A nuclear rotor with two frozen quasiparticles at spin 31: bounds from sums of squares

A rigid core with rotational constants a_k = 1, 6, 2 carries a fixed angular momentum j = (9/2, 0, 13/2). Its energy is Σ a_k (S_k − j_k)², less the constant 104.75. On the 63 states of S = 31, with [S_x, S_y] = iS_z,
H = S_x² + 6 S_y² + 2 S_z² − 9 S_x − 26 S_z.
Bound the lowest eigenvalue E.

Bounds are rounded outwards (lower ones down, upper ones up). Gaps and percentages come from the printed numbers, unless stated otherwise.

A coherent state along the unit vector n has ⟨S_x²⟩ = 945.5 n_x² + 15.5, so ⟨H⟩ = 945.5 n_x² + 5673 n_y² + 1891 n_z² − 279 n_x − 806 n_z + 139.5. At n = (√0.8631, 0, 0.37), E ≤ 657.1. At the unrounded minimum the curvatures of ⟨H⟩/S are 62.42 and 314.7, so harmonic fluctuations would lower its 657.01 by (√314.7 − √62.42)²/4, to 632.81 (uncertified). With m the projection on the unrounded best n, the states m = 30 and 29 lie 189 and 372 above m = 31, and |⟨31|H|29⟩| ≈ 89.9. Mixing m ≥ 29 gives E ≤ 636.40, m ≥ 27 gives E ≤ 632.82, m ≥ 23 gives E ≤ 632.00 and m ≥ 15 gives E ≤ 631.96.

Berezin–Lieb. H is an integral over coherent-state projectors, which resolve the identity, of a function found by S_x → 32 n_x and S_x² → 32·32.5 n_x² − 16. So E is at least that function's minimum on the sphere. The function is 1040 n_x² + 6240 n_y² + 2080 n_z² − 288 n_x − 832 n_z − 144. Adding −884 (n² − 1) and completing squares, E ≥ −144 + 884 − 144²/156 − 416²/1196 ≥ 462.3.

Real squares. Adding −0.85 times the Casimir S_x² + S_y² + S_z² = 992 gives H − 843.2 = 0.15 S_x² + 5.15 S_y² + 1.15 S_z² − 9 S_x − 26 S_z. Completing each square, E ≥ 843.2 − 4.5²/0.15 − 13²/1.15 ≥ 561.2. Equality would need the sharp values S_x = 30, S_y = 0 and S_z ≈ 11.3, against ΔS_y ΔS_z ≥ |⟨S_x⟩|/2 = 15.

Complex squares are positive too, and bring in the commutators:
A = 0.116 S_x + 0.1 iS_y − 3.3155, A†A = 0.013456 S_x² + 0.01 S_y² − 0.769196 S_x − 0.0116 S_z + 10.99254025,
B = 1.116 S_z − 2.369 iS_y − 12.95, B†B = 5.612161 S_y² + 1.245456 S_z² − 2.643804 S_x − 28.9044 S_z + 167.7025.
With −0.884 times the Casimir,
H − 876.928 = 0.116 S_x² + 5.116 S_y² + 1.116 S_z² − 9 S_x − 26 S_z = A†A/0.116 + B†B/1.116 + r S_y² − 3.3155²/0.116 − 12.95²/1.116,
where r = 5.116 − 0.1²/0.116 − 2.369²/1.116 ≈ 0.00098 > 0. So E ≥ 876.928 − 3.3155²/0.116 − 12.95²/1.116 ≥ 631.893.

Diagonalization gives E ≤ 631.9594, which is about 25.1 below the best coherent state's 657.01. Gaps are shares of that 25.1. The ground state's unrounded moments give ⟨A†A/0.116⟩ ≈ 0.058, ⟨B†B/1.116⟩ ≈ 0.0015 and ⟨r S_y²⟩ ≈ 0.0066. The harmonic estimate is too high by 3.4%. The best sums of squares of polynomials of degree d in the spin give these bounds, beside the (uncertified) moments of their dual solutions. Each row has its own certificate, which isn't printed, so d = 1 can beat the rounded squares above.
d | operators | E ≥ | gap | ⟨S_x²⟩ | ⟨S_y²⟩ | ⟨S_z²⟩ | ⟨S_x⟩ | ⟨S_z⟩ | time
1 | 4 | 631.9003 | 0.24% | 820.34 | 6.73 | 164.93 | 28.55 | 11.60 | 10 ms
2 | 9 | 631.9593 | 0.00040% | 820.46 | 6.74 | 164.80 | 28.55 | 11.60 | 60 ms
exact | – | 631.9593 | – | 820.46 | 6.74 | 164.80 | 28.55 | 11.60 | –

For other spins, with the linear terms multiplied by S/31, the energy, that scale and each method's gap are below. The row S = 31 uses the figures above, and the others unrounded ones.
S | E ≤ | scale | Berezin–Lieb | real squares | d = 1 | d = 2
15/2 | 54.3 | 6.55 | 654% | 253% | 5.7% | 0.13%
31/2 | 182.0 | 12.8 | 672% | 273% | 0.35% | ≤0.01%
31 | 632.0 | 25.1 | 676% | 282% | 0.24% | 0.00040%
62 | 2334.7 | 49.6 | 679% | 287% | 0.13% | ≤0.01%